Building a superpotential for a Coulomb-plus-logarithmic potential for bottom–charm mesons, one function at a time

In the continuum in three dimensions, H = −0.4∇² + V(r), in GeV and GeV⁻¹, for a reduced mass of 1.25, with V(r) = −0.1/r + 0.6 ln r. Bound the lowest level E with ℓ = 2 and with ℓ = 4 by factorizing H. Errors are relative to the kinetic energy.

Bounds are rounded outwards (lower ones down, upper ones up). Errors come from the printed numbers, unless stated otherwise.

For ℓ = 2 and any φ(r), let A = d/dr − 3/r + φ. On reduced radial functions H = 0.4A†A + L, where L = V + 0.4(φ′ + 6φ/r − φ²), so E ≥ inf L (Barta), as A†A ≥ 0. If the solution of Au = 0 has a finite norm and energy, it gives the upper bound ⟨L⟩. Maximizing inf L is a convex problem. Of 27 candidate terms, each step adds the one that does best and can be rounded and proved in interval arithmetic, with near ties going to the shorter formula. A few of the others, picked by rank, are compared with it, using unrounded and uncertified optima. The tables give each step's bounds, L at a few radii, and the time to round and prove the lower bound. Errors are measured from the middle of the node count's interval.

1. Alone, a constant leaves an error of 13%. Using 1/(10 + r) instead would make it 1.6 times as large, and using e^(−0.1r) instead would make it 1.9 times as large. With φ = 0.9, L = 2.06/r − 0.324 + 0.6 ln r ≥ 1.016, tightest at r ≈ 3.4. Here u = r³ exp(−0.9r).
2. Adding 1/(5 + r) removes 99% of the error. That gain would be 98% as large with r e^(−0.1r), 96% with r/(100 + r²) and under 1% with 1/r. With φ = 1.72 − 7.267/(5 + r), L = 4.028/r − 1.18336 + 0.6 ln r − 17.4408/(r(5 + r)) + 9.999392/(5 + r) − 18.2169156/(5 + r)² ≥ 1.05682, tightest at r ≈ 2.4 and 5.0. Here u = r³ (5 + r)^(7.267) exp(−1.72r).
3. Adding r/(4 + r²) removes 57% of the error. That gain would be 67% as large with r/√(1 + r²), 42% with e^(−r) and under 1% with 1/r. With φ = 1.728 − 23/(3(5 + r)) + 0.1746r/(4 + r²), L = 4.0472/r − 1.1943936 + 0.6 ln r − 18.4/(r(5 + r)) + 10.5984/(5 + r) + 0.48888/(4 + r²) − 0.24136704r/(4 + r²) − 184/(9(5 + r)²) + 1.07088r/((5 + r)(4 + r²)) − 0.151874064r²/(4 + r²)² ≥ 1.05715, tightest at r ≈ 2.0 and 4.2.
4. Adding r/√(25 + r²) removes 79% of the error. That gain would be 94% as large with r e^(−0.2r). With φ = 1.94 − 8.805/(5 + r) + 0.1811r/(4 + r²) − 0.13802r/√(25 + r²), φ′ = 8.805/(5 + r)² − 0.1811(2 + r)(r − 2)/(4 + r²)² − 3.4505/(25 + r²)^(3/2) and L ≥ 1.057344, tightest at r ≈ 3.0 and 5.3.
5. Adding r e^(−0.01r²) removes 55% of the error. That gain would be 98% as large with r e^(−0.1r). With φ = 1.92 − 8.67/(5 + r) + 0.159r/(4 + r²) − 0.0856r/√(25 + r²) − 0.006807r e^(−0.01r²), φ′ = 8.67/(5 + r)² − 0.159(2 + r)(r − 2)/(4 + r²)² − 2.14/(25 + r²)^(3/2) + 0.00013614(r² − 50)e^(−0.01r²) and L ≥ 1.057373, tightest at r ≈ 1.7 and 3.5.

A validated node count gives 1.057396491 < E < 1.057396492, with a kinetic energy near 0.315.
step | lower | error | upper | error | L(1) | L(2.6) | L(3.7) | L(5.1) | L(8) | time
1 | 1.016 | 13% | 1.0650 | 2.4% | 1.736 | 1.042 | 1.018 | 1.057 | 1.181 | 10 ms
2 | 1.05682 | 0.18% | 1.0574014 | 0.0016% | 1.0984 | 1.05687 | 1.05716 | 1.05686 | 1.06150 | 50 ms
3 | 1.05715 | 0.078% | 1.0573982 | 0.00054% | 1.06376 | 1.05722 | 1.05719 | 1.05734 | 1.06292 | 0.1 s
4 | 1.057344 | 0.017% | 1.05739660 | 0.000034% | 1.05928 | 1.057364 | 1.057366 | 1.057348 | 1.05879 | 0.2 s
5 | 1.057373 | 0.0075% | 1.057396556 | 0.000020% | 1.06130 | 1.057388 | 1.057374 | 1.057374 | 1.057378 | 0.3 s

Refitting without one term multiplies the final unrounded error by 90 (a constant), 73 (1/(5 + r)), 17 (r/(4 + r²)), 5.3 (r/√(25 + r²)) and 2.3 (r e^(−0.01r²)). At step 5 the dual optimum (uncertified), the lowest-energy distribution that these terms can't rule out, puts probabilities 0.114, 0.632, 0.249 and 0.005 at r ≈ 1.76, 3.44, 5.62 and 8.19. Its ⟨r⟩ ≈ 3.82 and ⟨V⟩ ≈ 0.742 compare with the true 3.82 and 0.743.

For ℓ = 4, L = V + 0.4(φ′ + 10φ/r − φ²).

1. Alone, a constant leaves an error of 8.2%. Using 1/(20 + r) instead would make it 1.6 times as large, and using e^(−0.05r) instead would make it 1.7 times as large. With φ = 0.9, L = 3.5/r − 0.324 + 0.6 ln r ≥ 1.334, tightest at r ≈ 5.8. Here u = r⁵ exp(−0.9r).
2. Adding 1/(10 + r) removes 98% of the error. That gain would be 99.8% as large with r/√(100 + r²). With φ = 1.816 − 15.013/(10 + r), L = 7.164/r − 1.3191424 + 0.6 ln r − 60.052/(r(10 + r)) + 21.8108864/(10 + r) − 84.1508676/(10 + r)² ≥ 1.35867, tightest at r ≈ 5.1 and 11. Here u = r⁵ (10 + r)^(15.013) exp(−1.816r).
3. Adding r/√(4 + r²) removes 92% of the error. That gain would be 89% as large with r/(25 + r²). With φ = 1.57 − 14.377/(10 + r) + 0.2156r/√(4 + r²), L = 6.18/r − 0.98596 + 0.6 ln r + 0.94864/√(4 + r²) − 0.2707936r/√(4 + r²) − 57.508/(r(10 + r)) + 18.057512/(10 + r) − 0.018593344r²/(4 + r²) + 2.47974496r/((10 + r)√(4 + r²)) − 76.9284516/(10 + r)² − 0.08624r²/(4 + r²)^(3/2) ≥ 1.359236, tightest at r ≈ 4.5 and 7.6.

A validated node count gives 1.359283204 < E < 1.359283206, with a kinetic energy near 0.309.
step | lower | error | upper | error | L(3) | L(4.5) | L(6) | L(7.7) | L(10) | time
1 | 1.334 | 8.2% | 1.3644 | 1.7% | 1.502 | 1.356 | 1.334 | 1.355 | 1.408 | 8 ms
2 | 1.35867 | 0.20% | 1.3592922 | 0.0029% | 1.36806 | 1.35892 | 1.35884 | 1.35901 | 1.35872 | 60 ms
3 | 1.359236 | 0.015% | 1.359283283 | 0.000025% | 1.359558 | 1.359238 | 1.359267 | 1.359237 | 1.359662 | 0.2 s

At step 3 the dual optimum (uncertified), the lowest-energy distribution that these terms can't rule out, puts probabilities 0.0019, 0.4550 and 0.5431 at r ≈ 1.45, 4.50 and 7.51. Its ⟨r⟩ ≈ 6.13 and ⟨V⟩ ≈ 1.05 compare with the true 6.13 and 1.05.

These factorizations alone put the excitation energy between 0.301839 and 0.301911.